⁷⁷Sr in the p3/2–f5/2–p1/2 shell model with a Gaussian force

⁷⁷Sr is modelled as ten protons and eleven neutrons outside an inert ⁵⁶Ni core, in the finite basis of the orbits 1p3/2, 0f5/2 and 1p1/2 at ε = 0, 0.8 and 1.1 MeV. They interact only through the force v exp(−r₁₂²/(0.6 b)²), for oscillator orbitals of length b, with v = −72, −48, −12 and 30 MeV in triplet-even, singlet-even, triplet-odd and singlet-odd states. Bound the ground-state energy E, the lowest of 128 levels.

Bounds are rounded outwards (lower ones down, upper ones up). Gaps come from the printed numbers.

Diagonal elements of the interaction V, in MeV:
p3/2–p3/2, J = 0…3: −1.07, −0.84, −0.33, −1.24
p3/2–f5/2, J = 1…4: −1.51, −0.62, −0.38, −0.61 (T = 0) and −0.11, −0.15, −0.05, −0.40 (T = 1)
p3/2–p1/2, J = 1, 2: −1.57, −1.24 (T = 0) and −0.08, −0.58 (T = 1)
f5/2–f5/2, J = 0…5: −1.16, −0.76, −0.34, −0.55, −0.16, −1.18
f5/2–p1/2, J = 2, 3: −0.29, −0.94 (T = 0) and −0.37, −0.06 (T = 1)
p1/2–p1/2, J = 0, 1: −0.58, −0.96
Between J = 0 pairs in p3/2, f5/2, p1/2, V ≈ [−1.07, −0.44, −0.70; −0.44, −1.16, −0.33; −0.70, −0.33, −0.58].

Average over all determinants of protons (p3/2)⁴ (f5/2)⁶, neutrons (p3/2)⁴ (f5/2)⁶ (p1/2)¹. Pair counts times means of the unrounded V, isospin 0 then 1, are 10·(−1.11919) + 18·(−0.45377) for p3/2–p3/2, 24·(−0.65741) + 72·(−0.20873) for p3/2–f5/2, 2·(−1.36238) + 6·(−0.39262) for p3/2–p1/2, 21·(−0.90960) + 45·(−0.28803) for f5/2–f5/2 and 3·(−0.66861) + 9·(−0.19274) for f5/2–p1/2. With Σε = 10.7, this centroid gives E ≤ −80.35.

H is the sum over 210 pairs of V + (ε₁ + ε₂)/20, whose lowest eigenvalues, with their (J, T), are at least −2.439 (1, 0), −1.933 (1, 0), −1.899 (0, 1), −1.394 (3, 0) and −1.334 (2, 0). So E ≥ 210·(−2.439) ≥ −512.19. By Sasaki's bound one pair state holds at most (21 − 1)/2 = 10 pairs, so filling the multiplets gives E ≥ 30·(−2.439) + 30·(−1.933) + 30·(−1.899) + 70·(−1.394) + 50·(−1.334) ≥ −352.41.

Minimizing ⟨H⟩ over two-body density matrices that obey necessary conditions gives a lower bound. Coupled to good angular momentum, the matrix has 63 entries, with ⟨T²⟩ ≥ 3/4. D, Q and G require ⟨O†O⟩ ≥ 0 for O = aa, a†a† and a†a, and T1 and T2 require ⟨O†O + OO†⟩ ≥ 0 for a†a†a† and a†a†a, in blocks labelled by the rank and isospin of O. Where a row's optimum clearly violates a block not yet imposed, one is named.
conditions | blocks, largest size | E ≥ | gap | violated eigenvalue | time
D | 10, 5 | −431.10 | 5968% | G(1, 0): −24 | 30 ms
DQ | 20, 5 | −86.96 | 14% | G(1, 0): −0.23 | 40 ms
DG | 22, 8 | −88.94 | 49% | Q(2, 0): −0.15 | 70 ms
DQG | 32, 8 | −86.69 | 9.7% | T2(5/2, 1/2): −0.080 | 90 ms
+T1 | 45, 22 | −86.69 | 9.7% | T2(5/2, 1/2): −0.080 | 0.2 s
+T2 | 60, 66 | −86.57 | 7.6% | – | 1 s
From above, Hartree–Fock (0.2 s) gives −85.47 and diagonalization (128 states, 80 ms) gives −86.13. So −86.57 ≤ E ≤ −86.13 MeV, with the lower bound from the +T2 row, whose own certificate isn't printed. Gaps to that upper bound are shares of 5.78 MeV, the trial state's gain below the centroid.

In the trial state, the DQG certificate's squares make up its gap of 0.56 MeV (Q 84%, G 16%). Of its 12 G blocks, these matter most. Listed, from unrounded values, are the lowest eigenvalue at the DQ optimum, the MeV lost if the block is dropped, its squares' value in the trial state, and the main transitions in its leading square.
block | eigenvalue | loss | value | transitions
(3, 0) | −0.23 | 0.029 | 0.04 | 64% f5/2→p3/2, 28% p3/2→p3/2
(1, 0) | −0.23 | 0.022 | 0.02 | 75% p3/2→p3/2, 8% p1/2→p1/2, 8% p1/2→p3/2
(2, 0) | −0.06 | 0.013 | 0.02 | 44% p1/2→p3/2, 29% f5/2→p1/2, 13% p3/2→p1/2

The orbits' occupations (uncertified), and the number of pairs in the fullest J = 0 isotriplet, with I the total spin:
optimum | p3/2 | f5/2 | p1/2 | pairs | ⟨I²⟩
DQ | 7.90 | 9.20 | 3.90 | 4.74 | −24.9
DQG | 7.95 | 9.11 | 3.94 | 3.25 | 13.4
+T1 | 7.95 | 9.11 | 3.94 | 3.25 | 13.4
+T2 | 7.94 | 9.13 | 3.93 | 3.19 | 7.0
Hartree–Fock | 8.00 | 9.00 | 4.00 | 3.00 | 13.8
diagonalization | 7.96 | 9.09 | 3.95 | 3.01 | 8.8

Neighbouring nuclei, with the same H, have these two lower bounds and upper bound:
nucleus | DQG | +T2, proton number fixed exactly | E ≤
⁷⁵Sr | −75.34 | −74.57 | −73.82
⁷⁶Sr | −81.39 | −81.03 | −80.92
⁷⁷Sr | −86.69 | −86.24 | −86.13
For ⁷⁷Sr itself, fixing the proton number sharpens the result to E ≥ −86.24 MeV. Removing a neutron from ⁷⁷Sr changes E by 5.10 to 5.32 MeV.